Local energies for the quantum Fredrickson–Andersen model on a square

The bonds ⟨ij⟩ are 1–2, 1–4, 2–3, 3–4. Each site is 0 or 1 (excited, at energy δ), and at least one is excited. A site flips with amplitude −g times its number of excited neighbours. Enclose the lowest eigenvalue E₀ for
  (a) g = 2; δ = 1
  (b) g = 3; δ = 4
  (c) g = 1; δ = 6

Bounds are rounded outwards (lower ones down, upper ones up). Percentages come from the rounded numbers as printed.

(a) No off-diagonal element is positive, so by Perron–Frobenius some ground state is nonnegative and has every symmetry. Up to the site permutations (1 2 3 4) and (1 3), the amplitudes (with their weights) are ψ₁ on 1000 (4), ψ₂ on 1100 (4), ψ₃ on 1010 (2), ψ₄ on 1110 (4), ψ₅ on 1111 (1). The weight w counts the configurations that share an amplitude. H is symmetric for the squared norm Σ wψ², and ⟨H⟩ = Σ wψ(Hψ)/Σ wψ². On the amplitudes, H acts as
  (Hψ)₁ = ψ₁ − 4ψ₂
  (Hψ)₂ = −4ψ₁ + 2ψ₂ − 4ψ₄
  (Hψ)₃ = 2ψ₃ − 8ψ₄
  (Hψ)₄ = −4ψ₂ − 4ψ₃ + 3ψ₄ − 4ψ₅
  (Hψ)₅ = −16ψ₄ + 4ψ₅
The row sums are −3, −6, −6, −9, −12, so E₀ ≥ −12 (Gershgorin).

For any positive ψ, the lowest level is a weighted average of the entry-by-entry ratios Hψ/ψ, as the overlap of ψ with that nonnegative ground state shows. So the least ratio is a lower bound (Barta), while ⟨H⟩ is an upper bound. ψ = (1, 2, 3, 4, 6) gives Hψ = (−7, −16, −26, −32, −40), with ratios of about −7, −8, −8.67, −8, −6.67. The least gives E₀ ≥ −26/3 ≥ −8.6667, and ⟨H⟩ = (−28 − 128 − 156 − 512 − 240)/(4 + 16 + 18 + 64 + 36) = −532/69 ≤ −7.7101.

ψ = (3, 6, 9, 11, 15) gives Hψ = (−21, −44, −70, −87, −116), with ratios of about −7, −7.33, −7.78, −7.91, −7.73. The least gives E₀ ≥ −87/11 ≥ −7.9091, and ⟨H⟩ = (−252 − 1056 − 1260 − 3828 − 1740)/(36 + 144 + 162 + 484 + 225) = −8136/1051 ≤ −7.7411.

ψ = (13, 28, 45, 55, 75) gives Hψ = (−99, −216, −350, −427, −580), with ratios of about −7.62, −7.71, −7.78, −7.76, −7.73. The least gives E₀ ≥ −70/9 ≥ −7.7778, and ⟨H⟩ = (−5148 − 24192 − 31500 − 93940 − 43500)/(676 + 3136 + 4050 + 12100 + 5625) ≤ −7.7492.

Hence −7.7778 ≤ E₀ ≤ −7.7492, a gap of 0.33% of the trial energy's depth below the best unsymmetrized configuration (at 1). Numerically (uncertified) E₀ ≈ −7.7494, so the lower bound has over 99% of the slack.

(b) Now
  (Hψ)₁ = 4ψ₁ − 6ψ₂
  (Hψ)₂ = −6ψ₁ + 8ψ₂ − 6ψ₄
  (Hψ)₃ = 8ψ₃ − 12ψ₄
  (Hψ)₄ = −6ψ₂ − 6ψ₃ + 12ψ₄ − 6ψ₅
  (Hψ)₅ = −24ψ₄ + 16ψ₅
The row sums are −2, −4, −4, −6, −8, so E₀ ≥ −8.

ψ = (2, 3, 4, 4, 5) gives Hψ = (−10, −12, −16, −24, −16), with ratios −5, −4, −4, −6, −3.2. The least gives E₀ ≥ −6, and ⟨H⟩ = (−80 − 144 − 128 − 384 − 80)/(16 + 36 + 32 + 64 + 25) = −816/173 ≤ −4.7167.

ψ = (6, 9, 12, 13, 15) gives Hψ = (−30, −42, −60, −60, −72), with ratios of about −5, −4.67, −5, −4.62, −4.8. The least gives E₀ ≥ −5, and ⟨H⟩ = (−720 − 1512 − 1440 − 3120 − 1080)/(144 + 324 + 288 + 676 + 225) = −7872/1657 ≤ −4.7507.

ψ = (33, 48, 65, 69, 80) gives Hψ = (−156, −228, −308, −330, −376), with ratios of about −4.73, −4.75, −4.74, −4.78, −4.7. The least gives E₀ ≥ −110/23 ≥ −4.7827, and ⟨H⟩ = (−20592 − 43776 − 40040 − 91080 − 30080)/(4356 + 9216 + 8450 + 19044 + 6400) ≤ −4.7522.

Hence −4.7827 ≤ E₀ ≤ −4.7522, a gap of 0.35% of the trial energy's depth below the best unsymmetrized configuration (at 4). Numerically E₀ ≈ −4.75223, so the lower bound has over 99% of the slack.

(c) Now
  (Hψ)₁ = 6ψ₁ − 2ψ₂
  (Hψ)₂ = −2ψ₁ + 12ψ₂ − 2ψ₄
  (Hψ)₃ = 12ψ₃ − 4ψ₄
  (Hψ)₄ = −2ψ₂ − 2ψ₃ + 18ψ₄ − 2ψ₅
  (Hψ)₅ = −8ψ₄ + 24ψ₅
The row sums are 4, 8, 8, 12, 16, so E₀ ≥ 4.

ψ = (5, 2, 1, 1, 1) gives Hψ = (26, 12, 8, 10, 16), with ratios 5.2, 6, 8, 10, 16. The least gives E₀ ≥ 26/5 = 5.2, and ⟨H⟩ = (520 + 96 + 16 + 40 + 16)/(100 + 16 + 2 + 4 + 1) = 688/123 ≤ 5.5935.

ψ = (9, 3, 1, 1, 1) gives Hψ = (48, 16, 8, 8, 16), with ratios of about 5.33, 5.33, 8, 8, 16. The least gives E₀ ≥ 16/3 ≥ 5.3333, and ⟨H⟩ = (1728 + 192 + 16 + 32 + 16)/(324 + 36 + 2 + 4 + 1) = 1984/367 ≤ 5.4060.

ψ = (87, 28, 4, 6, 3) gives Hψ = (466, 150, 24, 38, 24), with ratios of about 5.36, 5.36, 6, 6.33, 8. The least gives E₀ ≥ 466/87 ≥ 5.3563, and ⟨H⟩ = (162168 + 16800 + 192 + 912 + 72)/(30276 + 3136 + 32 + 144 + 9) ≤ 5.3620.

Hence 5.3563 ≤ E₀ ≤ 5.3620, a gap of 0.89% of the trial energy's depth below the best unsymmetrized configuration (at 6). Numerically E₀ ≈ 5.36109, so the lower bound has 84% of the slack.